Frustrating spins 1/2 and 3/2 on an 8-site fragment of the face-centred cubic lattice

Sites 1…5, 7, 8 have spin s = 1/2; site 6 has spin s = 3/2. H = Σ J Sᵢ·Sⱼ over 12 bonds:
J = 2 on 1–4, 1–5, 3–5, 4–7
J = 1 on 1–2, 2–3, 4–6, 5–7, 6–8, 7–8
J = x on 2–5, 6–7
As x rises from 0, bound the first point x* at which the ground state's total spin changes.

Bounds are rounded outwards (lower ones down, upper ones up), and the intercepts and slopes of the states' lines are rounded up. Percentages come from the printed bounds.

Write H = A + xB. For x ≤ 0, Lieb–Mattis applies to the sublattices {1,3,6,7} and {2,4,5,8}, of spins 3×1/2 + 3/2 = 3 and 4×1/2 = 2, so S = 1. Let E be the lowest energy with S = 1, and F that of the other 5 sectors. Certified diagonalization (<0.1 s) gives, at x = 0:
S | multiplets | energy ≥ | slope ⟨B⟩ ≤
0 | 14 | −5.538 | 0.149
1 | 34 | −6.877 | 0.923
2 | 35 | −5.841 | 0.777
3 | 21 | −3.573 | 0.743
4 | 7 | −0.327 | 0.898
The one sector left out has energy ≥ 4.499.

Split B into solvable pieces:
  S₂·S₅ ≥ −(1/2)×(1/2 + 1) = −0.75
  S₆·S₇ ≥ −(1/2)×(3/2 + 1) = −1.25
So B ≥ −0.75 − 1.25 = −2. By Weyl, F ≥ −5.841 − 2x while E's state at x = 0 gives E ≤ −6.876 + 0.923x, so x* ≥ 1.035/2.923 ≥ 0.354.

E and F are concave, so they lie above their chords and below their states' lines ⟨A⟩ + x⟨B⟩. The spin holds while one of E's lines is under F's chords, and has changed once one of F's lines is under E's chords. A coarse scan first finds the spin changed at x = 1, so start there.
x = 1: E ≥ −6.137 with line −6.329 + 0.194x, and F ≥ −6.17 (S = 0) with line −5.207 − 0.961x.
  −6.329 + 0.194x minus F's chord is −0.488 at 0 and 0.035 at 1, so x* ≥ 1×0.488/0.523 ≥ 0.933.
  −5.207 − 0.961x minus E's chord is 1.67 at 0 and −0.031 at 1, so x* ≤ 1×1.67/1.701 ≤ 0.982.
x = 0.95: E ≥ −6.15 with line −6.455 + 0.323x, and F ≥ −6.122 (S = 0) with line −5.218 − 0.95x.
  [0, 0.95] is safe: at worst, at 0.95, −6.148 < −6.122.
  −6.455 + 0.323x minus F's chord is −0.02615 at 0.95 and 0.038 at 1, so x* ≥ 0.95 + 0.05×0.02615/0.06415 ≥ 0.9703.
  −5.218 − 0.95x minus E's chord is 0.0295 at 0.95 and −0.031 at 1, so x* ≤ 0.95 + 0.05×0.0295/0.0605 ≤ 0.9744.
x = 0.976: E ≥ −6.1416 with line −6.3932 + 0.2579x, and F ≥ −6.1464 (S = 0) with line −5.2127 − 0.9565x.
  −6.3932 + 0.2579x minus F's chord is −0.026195 at 0.95 and 0.0049104 at 0.976, so x* ≥ 0.95 + 0.026×0.026195/0.0311054 ≥ 0.9718.
  −5.2127 − 0.9565x minus E's chord is 0.028625 at 0.95 and −0.004644 at 0.976, so x* ≤ 0.95 + 0.026×0.028625/0.033269 ≤ 0.9724.

So 0.9718 ≤ x* ≤ 0.9724. The width is 0.062% of the lower end, and Weyl's bound reached 36% of that end. To first order in x, S = 0 would cross at (−5.538 + 6.877)/(0.923 − 0.149) ≈ 1.73. Classical spins start to cant near 0.704. Further diagonalization finds a ground state with S = 0 at x = 0.975, 1, 1.5, 2, 3, 5 and 10.